Chiral Rabi model with a Stark term: bounds on ⟨σz⟩

A doublet (σz = ±1, σ₊ = σ₋† = |↑⟩⟨↓|) couples to untruncated oscillators a and b. In units of a's quantum,
H = a†a + 2b†b + 0.1σz a†a + 0.8(aσ₊ + a†σ₋) + 0.8(b†σ₊ + bσ₋).
Enclose ⟨σz⟩ in the lowest of the states that H connects to |0,0,↓⟩ (no quanta in a, none in b).

Bounds are rounded outwards (lower ones down, upper ones up), and pivots are rounded down. Widths come from the printed numbers.

aσ₊ annihilates |0,0,↓⟩, and b†σ₊ and a†σ₋ alternately generate |0,0,↓⟩, |0,1,↑⟩, |1,1,↓⟩, |1,2,↑⟩, |2,2,↓⟩, …. In this chain d(n) = ⟨n|H|n⟩ and β(n) = ⟨n−1|H|n⟩², counting sites from 0.
|j,j,↓⟩: d(2j) = j + 2j − 0.1j = 2.9j, β(2j) = 0.64j.
|j,j+1,↑⟩: d(2j+1) = j + 2(j+1) + 0.1j = 3.1j + 2, β(2j+1) = 0.64(j+1).
Thus d = 0, 2, 2.9, 5.1, 5.8, 8.2, 8.7, 11.3, … and β = 0, 0.64, 0.64, 1.28, 1.28, 1.92, 1.92, 2.56, ….

The lowest state is a trial state for H + εσz, whose lowest level therefore obeys E(ε) ≤ E(0) + ε⟨σz⟩. So E(0) is needed from above, and E(±ε) from below. The state ψ = (50, −19, 5, −1) has Σψ² = 2887 and Σdψ² = 722 + 72.5 + 5.1 = 799.6, and the links subtract 2(950√0.64 + 95√0.64 + 5√1.28) ≥ 1683.31, so ⟨H⟩ ≤ (799.6 − 1683.31)/2887 ≤ −0.306. Its own value of σz, (−2500 + 361 − 25 + 1)/2887 ≈ −0.749, is no bound.

For ε = 0.05, d(2j) = 2.9j − 0.05 and d(2j+1) = 3.1j + 2.05. For any weight q > 0, a link can lower the energy by at most qψ(n)² + (β/q)ψ(n−1)², by a completed square. So H ≥ diag R, with R(n) = d(n) − q(n) − β(n+1)/q(n+1) and q(0) = 0. The weights q(2j) = 2.5j and q(2j+1) = 2.5(j+1) give
R(2j) = 2.9j − 0.05 − 2.5j − 0.256 = 0.4j − 0.306,
R(2j+1) = 3.1j + 2.05 − 2.5(j+1) − 0.256 = 0.6j − 0.706.
Beyond site 3, R(n) ≥ R(4) = 0.494 ≥ x = −0.3441, so there the pivots of H − x, eliminated inwards by p(n) = d(n) − x − β(n+1)/p(n+1), are at least q(n). From q(4) = 5, rounding down:
p(3): 5.4941 − 1.28/5 → 5.2381
p(2): 3.1941 − 1.28/5.2381 → 2.9497
p(1): 2.3941 − 0.64/2.9497 → 2.1771
p(0): 0.2941 − 0.64/2.1771 → 0.0001
All are positive, so E(0.05) ≥ −0.3441.

For ε = −0.05, d(2j) = 2.9j + 0.05 and d(2j+1) = 3.1j + 1.95. The same q gives R(2j) = 0.4j − 0.206 and R(2j+1) = 0.6j − 0.806. Beyond site 3, R(n) ≥ R(5) = 0.394 ≥ x = −0.2696, and from q(4) = 5:
p(3): 5.3196 − 1.28/5 → 5.0636
p(2): 3.2196 − 1.28/5.0636 → 2.9668
p(1): 2.2196 − 0.64/2.9668 → 2.0038
p(0): 0.3196 − 0.64/2.0038 → 0.0002
So E(−0.05) ≥ −0.2696.

Hence ⟨σz⟩ ≥ (−0.3441 + 0.306)/0.05 = −0.762 and ⟨σz⟩ ≤ (−0.306 + 0.2696)/0.05 = −0.728. With more digits in the energies:
last site kept | ε | lower | upper | width/range of σz
1 | ±0.1 | −1.07 | −0.24 | 0.42
1 | ±0.01 | −3.82 | 2.35 | 3.1
1 | ±0.001 | −31.5 | 30.1 | 31
3 | ±0.1 | −0.765 | −0.725 | 0.020
3 | ±0.01 | −0.759 | −0.733 | 0.013
3 | ±0.001 | −0.86 | −0.63 | 0.12
7 | ±0.1 | −0.764 | −0.726 | 0.019
7 | ±0.01 | −0.7479 | −0.7441 | 0.0019
7 | ±0.001 | −0.74620 | −0.74582 | 1.9e-4

The curvature −E″(0) ≈ 0.36 adds about 0.36|ε| to the width at small ε, while errors in the energies are divided by |ε|. From the row with last site 7 and ε = ±0.001, −0.74620 ≤ ⟨σz⟩ ≤ −0.74582.